Three proposed lower bounds for masses 1, 1 and 1 and charges −1, −1/2 and 3

In the 3D continuum (ħ = 1), three particles with masses 1, 1 and 1 and charges −1, −1/2 and 3 have
H = p₁²/2 + p₂²/2 + p₃²/2 + 1/(2r₁₂) − 3/r₁₃ − 3/(2r₂₃).
E is the bottom of the spectrum at zero total momentum, with no exchange symmetry imposed.
Test these claims.
(a) Particle 1 has at least −9/4, and screens particle 2's attraction from 3/2 to 1, so E ≥ −9/4 − (1/2)·1²/2.
(b) p₃² = (p₁ + p₂)² ≤ 2p₁² + 2p₂² decouples the particles, with masses 1/3 and 1/3. Dropping the repulsion, E ≥ −(1/3)·3²/2 − (1/3)·(3/2)²/2.
(c) Give each attracted particle half of p₃²/2, for reduced masses 2/3 and 2/3, and drop the repulsion: E ≥ −(2/3)·3²/2 − (2/3)·(3/2)²/2.

Final and intermediate bounds are rounded outwards (lower ones down, upper ones up), with their coefficients rounded in the safe direction and the masses around a fixed centre up. Gaps come from the printed bounds.

1. A trial state. Any state's mean energy bounds E from above. Put r₁₂ = x + y, r₁₃ = x + z, r₂₃ = y + z, with volume r₁₂r₁₃r₂₃ dx dy dz. For the weight exp(−αx − βy − γz), let Π = αβγ. In units of 1/Π³, the overlap (the integral of 1) is 2(α + β + γ)(αβ + αγ + βγ) − 4Π, and the integral of 1/r₁₂ is 2α²β² + (α + β + γ)Π. By parts, ψ = e^(−F) has ⟨p²⟩ = ⟨∇²F⟩/2. Take ψ = exp(−r₁₂ − 13r₁₃/2 − 2r₂₃).
ψ² has (α, β, γ) = (15, 6, 17), Π = 1530 and overlap 2·38·447 − 4·1530 = 27852. 1/r₁₂ gives 2·90² + 58140 = 74340, 1/r₁₃ gives 2·255² + 58140 = 188190 and 1/r₂₃ gives 2·102² + 58140 = 78948.
Then p₁² gives 74340 + (13/2)·188190 = 1297575, p₂² gives 74340 + 2·78948 = 232236 and p₃² gives (13/2)·188190 + 2·78948 = 1381131. The kinetic energy is (1/2)·1297575 + (1/2)·232236 + (1/2)·1381131 = 1455471 and the net attraction is −(1/2)·74340 + 3·188190 + (3/2)·78948 = 645822.
Multiplying the exponents by λ gives ⟨H⟩ ≤ 52.2574λ² − 23.1876λ. At λ ≈ 0.2219, E ≤ −23.1876²/(4·52.2574) ≤ −2.5721.

2. A bound that holds. Since p₃² = (p₁ + p₂)² = 0.22p₁² − 11p₂²/39 + (50/39)(0.78p₁ + p₂)², the kinetic energy is at least that of masses 0.820 and 1.40 around a fixed centre. Without 1/(2r₁₂) the ground state is exp(−2.46r₁₃ − 2.1r₂₃), at −3.69 − 1.575 = −5.265, and the next level is 1.18125 higher. The bare ground state has ⟨r₁₂⟩ = 3/4.92 + 3/4.2 − (3·2.46² + 7·2.46·2.1 + 3·2.1²)/(2·4.56³) ≤ 0.9679, so by Cauchy–Schwarz 1/(2r₁₂) is at least (1/2)/0.9679 times its projector. That lifts this one state and leaves the next level where it is.
E ≥ −5.265 + min((1/2)/0.9679, 1.18125) ≥ −4.7485.

3. The claims.
(a) comes to −2.5, and is false: the trial state lies at least 0.0721 below it. By Newton's theorem 1/(2r₂₃) is the most that a spherical cloud can repel, so this is an upper bound.
(b) comes to −1.875, and is false: the trial state lies at least 0.6971 below it. That raises the kinetic energy, where a lower bound has to lower it.
(c) comes to −3.75, and is sound. The two atoms don't commute, but a sum of operators is at least the sum of their minima.

Result: −3.75 ≤ E ≤ −2.5721. Relative to the trial state's total binding, 2.5721, the gaps are 84.6% (Bazley) and 45.8% (claim (c)).